An infinite triangular sheet of Tl, with a cell of 4.6 bohr and model ions

The sheet has two axes of 4.6 bohr at 120°, and each cell holds Tl at (0, 0, 0), given as two fractions of those axes and a height z in bohr. The atoms are clamped model ions, with Z = 3, r_c = 1.15 for Tl. They repel as point charges, and attract an electron by −Z[erf(2r/r_c + 2) + erf(2r/r_c − 2)]/2r. Electrons, N = 3 per cell, move in all of three-dimensional space with kinetic energy p²/2 and repulsion 1/r (atomic units). Bound the ground-state energy per cell, e, in the limit of large periodic supercells. Then do the same for a second geometry (triangular sheet), with N = 3. That sheet has two axes of 8.3 bohr at 120°, and each cell holds Tl at (0, 0, 0), given as two fractions of those axes and a height z in bohr.

Bounds are rounded outwards (lower ones down, upper ones up). Gaps, percentages and bounds on energy differences come from the printed numbers.

From below. Replace the repulsion by erf(r/s)/r with s = 1.9, which is smaller and has a positive Fourier transform. Its energy then lies above its tangent at any reference charge (Onsager). Neutralize each ion by Gaussian clouds ∝ exp(−r²/w²), with the charges 3 (w = 2.2). The electrons become independent, and a cloud of charge q adds q erf(r/√(w² + s²))/r to its ion's potential, which makes it short-ranged:

r | 0.6 | 1 | 2 | 4 | 5
Tl | 0.71 | 0.052 | −0.47 | −0.039 | −0.0090

The constants per cell are −N/(s√π) = −0.8908 for the electrons' self-energy, −1.3929 for the clouds', and 0.4443 from the leftover repulsions Σqq′ erfc(d/√(w² + w′² + s²))/d between sites at distance d. They come from these pairs, at unrounded d:

pair | d | number per cell | energy
Tl–Tl | 4.600 | 3 | 0.4364
Tl–Tl | 7.967 | 3 | 0.0068
Tl–Tl | 9.200 | 3 | 0.0011
others | – | – | 1×10⁻⁵

Neumann walls can only lower the levels, so cut space at a centred slab of thickness 12. Outside it the potential exceeds −0.0027, so nothing there lies below the Fermi level, −0.0505. Each screened ion's potential is negative from the walls on, so adding its mirror images lowers the potential inside and makes it periodic. Those bands are certified with 275 cosine and plane waves, where a Schur complement for the others costs 0.00085, and on 361 k-points, where concavity in k costs 0.0034. With both allowances they sum to at least −0.6805, and the occupied ones, with all but the farthest waves' part of that complement, are:

band | parity | near k = 0 | sampled range | electrons | energy
1 | even in z | −0.457 | −0.457 to −0.111 | 2 | −0.5852
2 | odd in z | −0.154 | −0.154 to 0.217 | 0.6 | −0.0616
3 | even in z | 0.013 | −0.106 to 0.135 | 0.4 | −0.0302
The energies total −0.6770. Concavity, the farthest waves and rounding take off another 0.0035.

From above. Take Bloch orbitals that vanish on the walls (244 waves, periodic parts frozen around each of 100 k-points). Confining the electric field to the slab can only raise its energy (Thomson), which bounds the electrostatics by an Ewald sum over mirror images, whose cores only repel. The freezing damps exchange at separation r by no more than a factor 1 − (r/21)², and what lies beyond is negative and dropped.

trial state | kinetic | ions and Hartree ≤ | exchange ≤ | e ≤ | time
unpolarized | 0.8714 | −2.0168 | −0.6687 | −1.814 | 11 s

The lower bound depends on the clouds as follows, each with its own s. The sums list the three constants in the order above, and gaps are relative to the trial state's exchange energy.

clouds | s | constants + bands | e ≥ | gap to −1.814, over 0.6687 | time
points (w = 0) | 2.7 | −0.6269 − 1.8806 + 0.0939 − 0.4136 | −2.828 | 152% | 0.6 s
3 (w = 2.2) | 1.9 | −0.8908 − 1.3929 + 0.4443 − 0.6805 | −2.520 | 106% | 0.6 s

At fixed clouds, s trades two losses, measured here in the best trial state: the dropped repulsion erfc(r/s)/r, mirror images included, and the energy of the density's fluctuations about its mean.

s | dropped repulsion | fluctuations | constants + bands | e ≥
0.85 | 0.0538 | 1.37 | −1.9913 − 1.5743 + 0.2583 − 0.1289 | −3.437
1.3 | 0.131 | 0.729 | −1.3020 − 1.5059 + 0.3183 − 0.2683 | −2.758
1.9 | 0.296 | 0.388 | −0.8908 − 1.3929 + 0.4443 − 0.6805 | −2.520
2.4 | 0.485 | 0.256 | −0.7052 − 1.2922 + 0.5909 − 1.1839 | −2.591
2.8 | 0.666 | 0.193 | −0.6045 − 1.2131 + 0.7349 − 1.6507 | −2.734

The walls can also be moved in. The spreads are the electrons' uncertified rms z.

slab | potential outside ≥ | e ≥ (Neumann) | spread | e ≤ (Dirichlet) | spread
7 | −0.12 | −2.616 | some at the floor | −1.687 | 1.29
10 | −0.014 | −2.528 | 1.65 | −1.801 | 1.54
12 | −0.0027 | −2.520 | 1.63 | −1.814 | 1.59

So −2.520 ≤ e ≤ −1.814, a gap of 0.235 per electron. Per cell it is 106% of the trial exchange energy and 39% of the upper bound's size. Narrowing the slab to 7 costs 0.096 below and 0.127 above, and there the proved floor outside, which is not sharp, limits the Fermi level. At s = 1.9 the two losses make up 41.9% and 55.0% of the gap, and the band sum's allowances 0.6%, which leaves 2.5% for the rest.

The second sheet. With s = 2.9 and the clouds 3 (w = 2.4), the pair terms include 0.0278 from 3 Tl–Tl at 8.300. In a slab of 12, the floor outside is −0.013 and the bands fill to −0.0836:

band | parity | near k = 0 | sampled range | electrons | energy
1 | even in z | −0.285 | −0.285 to −0.242 | 2 | −0.5165
2 | even in z | 0.025 | −0.105 to 0.025 | 1 | −0.0941
The energies total −0.6106. Concavity, the farthest waves and rounding take off another 0.0032.

trial state | kinetic | ions and Hartree ≤ | exchange ≤ | e ≤ | time
unpolarized | 0.5310 | −1.8744 | −0.4932 | −1.836 | 5 s

clouds | s | constants + bands | e ≥ | gap to −1.836, over 0.4932 | time
points (w = 0) | 3.7 | −0.4575 − 1.3724 + 0.0049 − 0.5807 | −2.406 | 116% | 0.8 s
3 (w = 2.4) | 2.9 | −0.5836 − 1.1374 + 0.0278 − 0.6138 | −2.307 | 95% | 0.8 s

s | dropped repulsion | fluctuations | constants + bands | e ≥
1.3 | 0.0480 | 0.852 | −1.3020 − 1.3971 + 0.0040 − 0.1367 | −2.832
2 | 0.109 | 0.439 | −0.8463 − 1.2889 + 0.0094 − 0.2911 | −2.417
2.9 | 0.217 | 0.233 | −0.5836 − 1.1374 + 0.0278 − 0.6138 | −2.307
3.6 | 0.319 | 0.158 | −0.4702 − 1.0263 + 0.0576 − 0.9012 | −2.341
4.3 | 0.436 | 0.114 | −0.3936 − 0.9269 + 0.1050 − 1.2055 | −2.421

slab | potential outside ≥ | e ≥ (Neumann) | spread | e ≤ (Dirichlet) | spread
7 | −0.18 | −2.471 | some at the floor | −1.731 | 1.23
10 | −0.039 | −2.317 | 1.68 | −1.825 | 1.50
12 | −0.013 | −2.307 | 1.57 | −1.836 | 1.58

So −2.307 ≤ e ≤ −1.836, a gap of 0.157 per electron. Per atom, the second energy minus the first lies between −0.493 and 0.684, though the upper bounds alone differ by −0.022.